Casimir bounds for a Heisenberg magnet on an infinite decorated chain of five sites per cell

Site i has spin sᵢ and spin vector Sᵢ (ħ = 1). H is the sum of h over all shifts of the site numbers by multiples of 5. Enclose the ground-state energy per cell, e₀, for
  (a) h = 4S₁·S₃ + 4S₂·S₃ + 2S₂·S₅ + S₃·S₅ + 4S₄·S₅ + 4S₄·S₈ + 4S₅·S₆ + 4S₅·S₇, with all spins 1/2
  (b) h = 2S₁·S₃ + 2S₂·S₃ + 2S₂·S₅ + 2S₃·S₅ + S₄·S₅ + 2S₄·S₈ + 2S₅·S₆ + 2S₅·S₇, with spin 1 on sites 1, 4 and 5; 1/2 on sites 2 and 3
  (c) h = S₁·S₃ + S₂·S₃ + S₂·S₅ + S₃·S₅ + S₄·S₅ + S₄·S₈ + S₅·S₆ + S₅·S₇, with all spins 1
  (d) h = 3S₁·S₃ + 3S₂·S₃ + S₂·S₅ + 2S₃·S₅ + S₄·S₅ + S₄·S₈ + S₅·S₆ + 2S₅·S₇, with spin 1/2 on sites 1, 2, 3 and 5; 1 on site 4

Bounds are rounded outwards (lower ones down, upper ones up). Percentages come from the rounded numbers as printed.

(a) Giving each term its own lowest eigenvalue, e₀ ≥ −81/4. Larger blocks can do better, and the addition of angular momenta solves some of them. Translates of a term count as the same term.

If the spins of two groups of sites add up to p ≥ q, the scalar product of their spin vectors is at least −q(p + 1). Allowing stars (a site with some of its neighbours), write h as the sum of the left sides in
  4S₈·(S₄ + S₆ + S₇) ≥ −4·(1/2)·(5/2) = −5
  2S₅·(S₄ + S₆ + S₇) ≥ −2·(1/2)·(5/2) = −5/2
  S₅·(S₂ + S₄ + S₆ + S₇) ≥ −(1/2)·3 = −3/2
  S₅·(S₂ + S₃ + S₄ + S₆ + S₇) ≥ −(1/2)·(7/2) = −7/4
The shared terms add up: 2 + 1 + 1 = 4 for S₄·S₅, S₅·S₆, S₅·S₇; 1 + 1 = 2 for S₂·S₅. So e₀ ≥ −43/4 = −10.75. Allowing fully connected groups gains nothing. Allowing bipartite blocks (two groups with every bond between them) gains nothing.

For an upper bound, take the state, repeated every five sites, with
  S₄ + S₆ + S₇ (spin 3/2) and S₅ + S₈ (spin 1) coupled to spin 1/2 up, with scalar product −5/2 and ⟨S₄ᶻ⟩ = ⟨S₆ᶻ⟩ = ⟨S₇ᶻ⟩ = 5/18, ⟨S₅ᶻ⟩ = ⟨S₈ᶻ⟩ = −1/6
In a group of sites at its largest spin p, Sᵢ acts as sᵢ/p times the group's spin, and an inner bond gives sᵢsⱼ. The moments follow from a rule: if spins p and q are coupled to total spin S with Sᶻ = S, the first has the mean z component [S(S+1) + p(p+1) − q(q+1)]/(2S + 2). A bond between separate factors of the state gives ⟨Sᵢᶻ⟩⟨Sⱼᶻ⟩. This gives ⟨h⟩ = 4·(−5/12) + 4·(−5/12) + 2·(5/18)·(−1/6) + (−1/6)·(−1/6) + 4·(−5/12) + 4·(−5/12) + 4·(−5/12) + 4·(−5/12) = −1087/108 ≤ −10.0648.

Hence −10.75 ≤ e₀ ≤ −10.0648, a gap of 6.8% of the trial energy's depth below the spectrum's mean (at 0). A ring of 10 sites gives −10.137 (uncertified).

(b) Term by term, e₀ ≥ −35/2.

Allowing stars, write h as the sum of the left sides in
  S₈·(S₄ + S₆ + S₇) ≥ −7/4
  S₈·(S₄ + S₆ + S₇ + S₁₀) ≥ −(1/2)·(9/2) = −9/4
  S₅·(S₂ + S₆ + S₇) ≥ −1·3 = −3
  S₅·(S₂ + S₃ + S₄ + S₆ + S₇) ≥ −1·(9/2) = −9/2
Here 1 + 1 = 2 for S₄·S₈, S₁·S₃, S₂·S₃, S₃·S₅, S₂·S₅, S₅·S₆, S₅·S₇. So e₀ ≥ −23/2 = −11.5. Allowing fully connected groups gains nothing. Allowing bipartite blocks gains nothing.

For an upper bound, take the state, repeated every five sites, with
  S₄ + S₆ + S₇ (spin 5/2) and S₅ + S₈ (spin 3/2) coupled to spin 1 up, with scalar product −21/4 and ⟨S₄ᶻ⟩ = ⟨S₆ᶻ⟩ = 7/10, ⟨S₅ᶻ⟩ = −1/2, ⟨S₇ᶻ⟩ = 7/20, ⟨S₈ᶻ⟩ = −1/4
This gives ⟨h⟩ = 2·(−7/10) + 2·(−7/20) + 2·(7/20)·(−1/2) + 2·(−1/4)·(−1/2) − 7/5 + 2·(−7/10) + 2·(−7/5) + 2·(−7/10) = −46/5 = −9.2.

Hence −11.5 ≤ e₀ ≤ −9.2, a gap of 25% of the trial energy's depth below the spectrum's mean (at 0). A ring of 10 sites gives −9.650.

(c) Term by term, e₀ ≥ −16.

Allowing stars, write h as the sum of the left sides in
  S₈·(S₄ + S₆ + S₇) ≥ −1·4 = −4
  S₅·(S₂ + S₃ + S₄ + S₆ + S₇) ≥ −1·6 = −6
So e₀ ≥ −10. Allowing fully connected groups gains nothing. Allowing bipartite blocks gains nothing.

For an upper bound, take the state, repeated every five sites, with
  S₅ + S₈ (spin 2) and S₄ + S₆ + S₇ (spin 3) coupled to spin 1 up, with scalar product −8 and ⟨S₄ᶻ⟩ = ⟨S₆ᶻ⟩ = ⟨S₇ᶻ⟩ = 2/3, ⟨S₅ᶻ⟩ = ⟨S₈ᶻ⟩ = −1/2
This gives ⟨h⟩ = −4/3 − 4/3 + (2/3)·(−1/2) + (−1/2)·(−1/2) − 4/3 − 4/3 − 4/3 − 4/3 = −97/12 ≤ −8.0833.

Hence −10 ≤ e₀ ≤ −8.0833, a gap of 24% of the trial energy's depth below the spectrum's mean (at 0).

(d) Term by term, e₀ ≥ −11.

Allowing stars, write h as the sum of the left sides in
  S₇·S₅ ≥ −(1/2)·(3/2) = −3/4
  2S₃·(S₁ + S₂) ≥ −2·(1/2)·2 = −2
  S₈·(S₄ + S₆ + S₇ + S₁₀) ≥ −(1/2)·(7/2) = −7/4
  S₅·(S₂ + S₃ + S₄ + S₆ + S₇) ≥ −(1/2)·4 = −2
Here 1 + 1 = 2 for S₅·S₇, S₃·S₅; 2 + 1 = 3 for S₁·S₃, S₂·S₃. So e₀ ≥ −13/2 = −6.5. Allowing fully connected groups gains nothing. Allowing bipartite blocks gains nothing.

For an upper bound, take the state, repeated every ten sites, with
  S₅ + S₈ (spin 1) and S₄ + S₆ + S₇ (spin 2) coupled to spin 1 up, with scalar product −3 and ⟨S₄ᶻ⟩ = 3/4, ⟨S₅ᶻ⟩ = ⟨S₈ᶻ⟩ = −1/4, ⟨S₆ᶻ⟩ = ⟨S₇ᶻ⟩ = 3/8
  S₉ + S₁₁ + S₁₂ (spin 2) and S₁₀ + S₁₃ (spin 1) coupled to spin 1 down, with scalar product −3 and ⟨S₉ᶻ⟩ = −3/4, ⟨S₁₀ᶻ⟩ = ⟨S₁₃ᶻ⟩ = 1/4, ⟨S₁₁ᶻ⟩ = ⟨S₁₂ᶻ⟩ = −3/8
Two cells give e₀ ≤ [3·(−3/8) + 3·(−3/8) + (−3/8)·(−1/4) + 2·(1/4)·(−1/4) − 3/4 − 3/4 − 3/8 + 2·(−3/8) + 3·(−3/8) + 3·(−3/8) + (3/8)·(1/4) + 2·(−1/4)·(1/4) − 3/4 − 3/4 − 3/8 + 2·(−3/8)]/2 = −157/32 ≤ −4.9062.

Hence −6.5 ≤ e₀ ≤ −4.9062, a gap of 32% of the trial energy's depth below the spectrum's mean (at 0). A ring of 10 sites gives −5.325.